Charge transfer with three strictly correlated electrons on 8 sites of a simple cubic lattice

A finite lattice model has three electrons, at most one per site. The sites are A (0,1,0), B (1,1,0), C (0,1,1), D (1,1,1), E (2,1,1), F (1,0,2), G (1,1,2), H (1,2,2). The softened Coulomb pair energy 300/√(r² + 9) is rounded to w = 95, 90, 87, 83, 80, 77 at squared distances r² = 1, 2, 3, 4, 5, 6. For 0 ≤ x ≤ 0.9 the mean occupations are ρ = A 0.3, B 1 − x, C 0.1 + x, D 0.4, E 0.9 − x, F x, G 0.2, H 0.1. A plan is a mixture of configurations (lists of occupied sites) with these means, and V(x) is the least mean repulsion of any plan.

The pair energies are
   B  C  D  E  F  G  H
A 95 95 90 80 77 80 77
B    90 95 90 80 83 80
C       95 83 87 90 87
D          95 90 95 90
E             87 90 87
F                95 83
G                   95

Lower bounds. For a potential u on the sites, let c be the least of repulsion minus summed u over the 56 configurations. Averaging over a plan gives V(x) ≥ c + Σ u_i ρ_i(x), a line of slope u_C + u_F − u_B − u_E. Each u below is optimal at the stated x, and a configuration that attains c is in brackets.
1. At x = 0, u = (8, 23, 6, 23, 15, 0, 6, 0) has c = 265 − 46 = 219 (ABE) and Σuρ = 49.9 − 32x, so V ≥ 268.9 − 32x.
2. At x = 0.9, u = (2, 0, 22, 15, 0, 9, 15, 0) has c = 259 − 33 = 226 (ACF) and Σuρ = 11.8 + 31x, so V ≥ 237.8 + 31x.
3. Lines 1 and 2 cross at x ≈ 0.49, where u = (4, 12, 14, 22, 9, 3, 9, 0) has c = 257 − 29 = 228 (ADF) and Σuρ = 33.3 − 4x, so V ≥ 261.3 − 4x.
4. Lines 1 and 3 cross at x ≈ 0.27, where u = (8, 16, 12, 22, 8, 0, 7, 0) has c = 258 − 31 = 227 (ABG) and Σuρ = 37 − 12x, so V ≥ 264 − 12x.
5. Lines 2 and 3 cross at x ≈ 0.67, where u = (5, 5, 20, 20, 5, 4, 10, 0) has c = 258 − 30 = 228 (ACE) and Σuρ = 23 + 14x, so V ≥ 251 + 14x.
6. Lines 1 and 4 cross at x ≈ 0.25, where u = (8, 21, 7, 22, 13, 0, 7, 0) has c = 258 − 36 = 222 (ABG) and Σuρ = 46 − 27x, so V ≥ 268 − 27x.
7. Lines 3 and 4 cross at x ≈ 0.34, where u = (4, 12, 12.5, 22, 7.5, 0, 7.5, 0) has c = 257 − 26 = 231 (ADF) and Σuρ = 31.5 − 7x, so V ≥ 262.5 − 7x.
8. Lines 3 and 5 cross at x ≈ 0.57, where u = (1, 7, 14, 20, 7, 4, 10, 0) has c = 257 − 25 = 232 (ADF) and Σuρ = 25 + 4x, so V ≥ 257 + 4x.
9. Lines 2 and 5 cross at x ≈ 0.78, where u = (7, 5, 22, 20, 5, 6, 12, 0) has c = 258 − 34 = 224 (ACE) and Σuρ = 24.2 + 18x, so V ≥ 248.2 + 18x.
10. Lines 1 and 6 cross at x = 0.18, where u = (8.5, 22, 6.5, 22, 13.5, 0, 6.5, 0) has c = 265 − 44 = 221 (ABE) and Σuρ = 47.45 − 29x, so V ≥ 268.45 − 29x.
11. Lines 3 and 8 cross at x ≈ 0.54, where u = (4, 10, 14, 20, 7, 1, 7, 0) has c = 257 − 25 = 232 (ADF) and Σuρ = 28.3 − 2x, so V ≥ 260.3 − 2x.

Upper bounds. At both ends, and wherever the highest line changes, a plan attains it:
x = 0: 0.3 ABE + 0.3 BDE + 0.2 BEG + 0.1 BCE + 0.1 BDH costs 0.3·265 + 0.3·280 + 0.2·263 + 0.1·263 + 0.1·265 = 268.9.
Lines 1 and 10, x = 0.45/3 = 0.15: 0.25 BCE + 0.2 BEG + 0.15 ABE + 0.15 ADE + 0.15 BDF + 0.1 BDH costs 0.25·263 + 0.2·263 + 0.15·265 + 0.15·265 + 0.15·265 + 0.1·265 = 264.1.
Lines 10 and 6, x = 0.45/2 = 0.225: 0.325 BCE + 0.225 ADE + 0.15 BDF + 0.125 BEG + 0.075 ABG + 0.075 BFH + 0.025 BDH costs 0.325·263 + 0.225·265 + 0.15·265 + 0.125·263 + 0.075·258 + 0.075·243 + 0.025·265 = 261.925.
Lines 6 and 4, x = 4/15: 11/30 BCE + 7/30 BDF + 1/6 AEG + 0.1 ADE + 1/15 BDH + 1/30 ABG + 1/30 BFH costs (11/30)·263 + (7/30)·265 + (1/6)·250 + 0.1·265 + (1/15)·265 + (1/30)·258 + (1/30)·243 = 260.8.
Lines 4 and 7, x = 1.5/5 = 0.3: 0.4 BCE + 0.3 BDF + 0.2 AEG + 0.1 ADH costs 0.4·263 + 0.3·265 + 0.2·250 + 0.1·257 = 260.4.
Lines 7 and 3, x = 1.2/3 = 0.4: 0.3 BCE + 0.2 ADF + 0.1 AEG + 0.1 BCG + 0.1 BDF + 0.1 BFH + 0.1 CDE costs 0.3·263 + 0.2·257 + 0.1·250 + 0.1·263 + 0.1·265 + 0.1·243 + 0.1·273 = 259.7.
Lines 3 and 11, x = 1/2 = 0.5: 0.2 ADF + 0.2 BCF + 0.2 CDE + 0.1 AEG + 0.1 BCE + 0.1 BCG + 0.1 BFH costs 0.2·257 + 0.2·257 + 0.2·273 + 0.1·250 + 0.1·263 + 0.1·263 + 0.1·243 = 259.3.
Lines 11 and 8, x = 3.3/6 = 0.55: 0.3 BCF + 0.25 CDE + 0.15 ADF + 0.1 AEG + 0.1 BCG + 0.05 AFH + 0.05 BFH costs 0.3·257 + 0.25·273 + 0.15·257 + 0.1·250 + 0.1·263 + 0.05·237 + 0.05·243 = 259.2.
Lines 8 and 5, x = 6/10 = 0.6: 0.3 BCF + 0.2 ADF + 0.2 CDE + 0.1 AFH + 0.1 BCG + 0.1 CEG costs 0.3·257 + 0.2·257 + 0.2·273 + 0.1·237 + 0.1·263 + 0.1·263 = 259.4.
Lines 5 and 9, x = 2.8/4 = 0.7: 0.3 CDF + 0.2 BCF + 0.1 ACE + 0.1 ADF + 0.1 AFH + 0.1 BCG + 0.1 CEG costs 0.3·272 + 0.2·257 + 0.1·258 + 0.1·257 + 0.1·237 + 0.1·263 + 0.1·263 = 260.8.
Lines 9 and 2, x = 10.4/13 = 0.8: 0.4 CDF + 0.2 ACG + 0.2 BCF + 0.1 AFH + 0.1 CEF costs 0.4·272 + 0.2·265 + 0.2·257 + 0.1·237 + 0.1·257 = 262.6.
x = 0.9: 0.4 CDF + 0.2 ACF + 0.1 ACG + 0.1 BCF + 0.1 CFG + 0.1 CFH costs 0.4·272 + 0.2·259 + 0.1·265 + 0.1·257 + 0.1·272 + 0.1·257 = 265.7.
Mixing neighbouring plans attains it in between, so V is exact throughout. Its greatest sag below its end-to-end chord is 7.82, and relative to that the largest gap was 80% with 2 lines, 23% with 3 or 4, 4.2% with 5, 3.9% with 6 to 8, 1.2% with 9 and 0.96% with 10.

At a kink two potentials are optimal, so their difference stops a combination of counts n from fluctuating:
x | slope | in every optimal plan
0.15 | −32 → −29 | 4n(E) + 3n(BD) + n(FH) = 7, and also n(BDE) = 2
0.225 | −29 → −27 | n(CG) − n(AE) − 2n(B) = −2
4/15 | −27 → −12 | n(C) − n(BE) = −1
0.3 | −12 → −7 | n(CG) − n(E) − 8n(AB) = −8, and also n(AB) = 1
0.4 | −7 → −4 | 2n(F) + n(CEG) = 2
0.5 | −4 → −2 | n(ACH) = 1
0.55 | −2 → 4 | n(FG) − n(AB) = 0
0.6 | 4 → 14 | 3n(C) + 2n(A) − n(BE) = 2, and also n(AC) = 1
0.7 | 14 → 18 | n(ACFG) = 2
0.8 | 18 → 31 | 8n(FG) + 5n(CH) = 13
For any bias b between −27 and −12, V(x) − bx is least at x = 4/15.